Slowest relaxation of a stirred mixture of 3 species

N particles react by
2A ⇌ A + B, k = 2 forward, 4 back
A + B ⇌ 2C, k = 27 forward, 6 back
A + C ⇌ 2B, k = 3 forward, 18 back
B + C ⇌ 2C, k = 3 forward, 1 back
at rates k·nn′/N, or k·n(n − 1)/N for like reactants. Bound the master equation's least nonzero decay rate Δ, over all compositions, as N → ∞.

All bounds are rounded outwards (lower ones down, upper ones up). The percentage width comes from the printed bounds.

Write dp/dt = −Hp/N. Detailed balance holds at A:B:C = 2:1:3, so H is similar to a sum of positive terms hᵢⱼ, one for each pair of particles. Two particles: H = [[4,−4,0,0], [−4,31,0,−12], [0,0,3,−2], [0,−27,−3,14]] on AA,AB,BC,CC; H = [[3,−36], [−3,36]] on AC,BB. So a pair term has norm at most 42.745.

Upper bounds. The fractions obey a′ = −2a² − 23ab − 3ac + 18b² + 6c², b′ = 2a² − 31ab + 6ac − 36b² − 3bc + 7c², c′ = 54ab − 3ac + 18b² + 3bc − 13c². Near an equilibrium, linear observables are eigenfunctions up to an error of order 1/√N, so each nonzero eigenvalue x of the linearized dynamics is at least Δ. Its matrix is minus the Jacobian. For example, by composition A:B:C,
2:1:3 has [[40,10,−30], [5,143,−51], [−45,−153,81]]/6, x(x − 9)(x − 35) = 0, so Δ ≤ 9.

Lower bounds. H² sums products of pair terms that coincide (≥ 0), share one particle (T) or are disjoint (R ≥ 0). If T + tR ≥ κH for n particles and some fixed t, averaging over the n-subsets of N particles gives T + tR(n − 3)/(N − 3) ≥ κH(N − 2)/(n − 2). For large N the left side is at most H², so Δ ≥ κ/(n − 2). For n = 3, κ is the least generalized eigenvalue away from the zero mode. On the class of connected states on which H acts:
AAA,AAB,AAC,ABB,ABC,ACC,BBB,BBC,BCC,CCC: H = [[12,−8,0,0,0,0,0,0,0,0], [−12,66,0,−8,0,−12,0,0,0,0], [0,0,10,−36,−4,0,0,0,0,0], [0,−4,−6,98,0,0,0,0,−12,0], [0,0,−4,0,37,−2,−108,0,0,−36], [0,−54,0,0,−3,20,0,−36,0,0], [0,0,0,0,−3,0,108,0,0,0], [0,0,0,0,0,−6,0,42,−2,0], [0,0,0,−54,0,0,0,−6,20,−6], [0,0,0,0,−27,0,0,0,−6,42]], T = [[144,−344,0,64,0,48,0,0,0,0], [−516,2498,48,−1032,0,−492,0,432,48,0], [0,144,66,−2484,−48,8,432,0,432,0], [48,−516,−414,6494,24,48,0,0,−876,72], [0,0,−48,144,1254,−80,−11448,72,144,−1224], [324,−2214,12,432,−120,510,324,−828,72,108], [0,0,12,0,−318,6,7776,0,0,108], [0,324,0,0,18,−138,0,558,−90,12], [0,108,324,−3942,108,36,0,−270,540,−270], [0,0,0,324,−918,54,2916,36,−270,1194]], κ = −14.75
That proves nothing.

Lower bounds on Δ as n grows. Knabe's version uses only the n-particle gap ε and the pair term's norm, and the other columns are κ/(n − 2):
n | largest matrix | gap ε of H ≥ | Knabe (ε − 42.745)/(n − 2) | t = 0 | t = 1 | t = 100 | seconds
3 | 10 | 3.704 | none | fails (≈ −15) | fails (≈ −15) | fails (≈ −15) | 0.01
4 | 15 | 10.53 | none | fails (≈ −6.0) | fails (≈ −3.5) | 5.86 | 0.02
5 | 21 | 20.26 | none | fails (≈ −3.1) | 0.588 | 8.72 | 0.02
7 | 36 | 45.5 | 0.551 | fails (≈ −0.24) | 4.37 | 8.87 | 0.02
10 | 66 | 72.52 | 3.72 | 1.76 | 5.90 | 8.933 | 0.04
15 | 136 | 117.5 | 5.75 | 3.22 | 7.00 | 8.961 | 0.09
25 | 351 | 207.6 | 7.16 | 4.30 | 7.83 | 8.979 | 0.6

So 8.979 ≤ Δ ≤ 9, a width of 0.23% of the upper bound. A worst state (uncertified) at n = 25, t = 100 has mean composition 35:17:48%, against 33:17:50% for the best equilibrium above.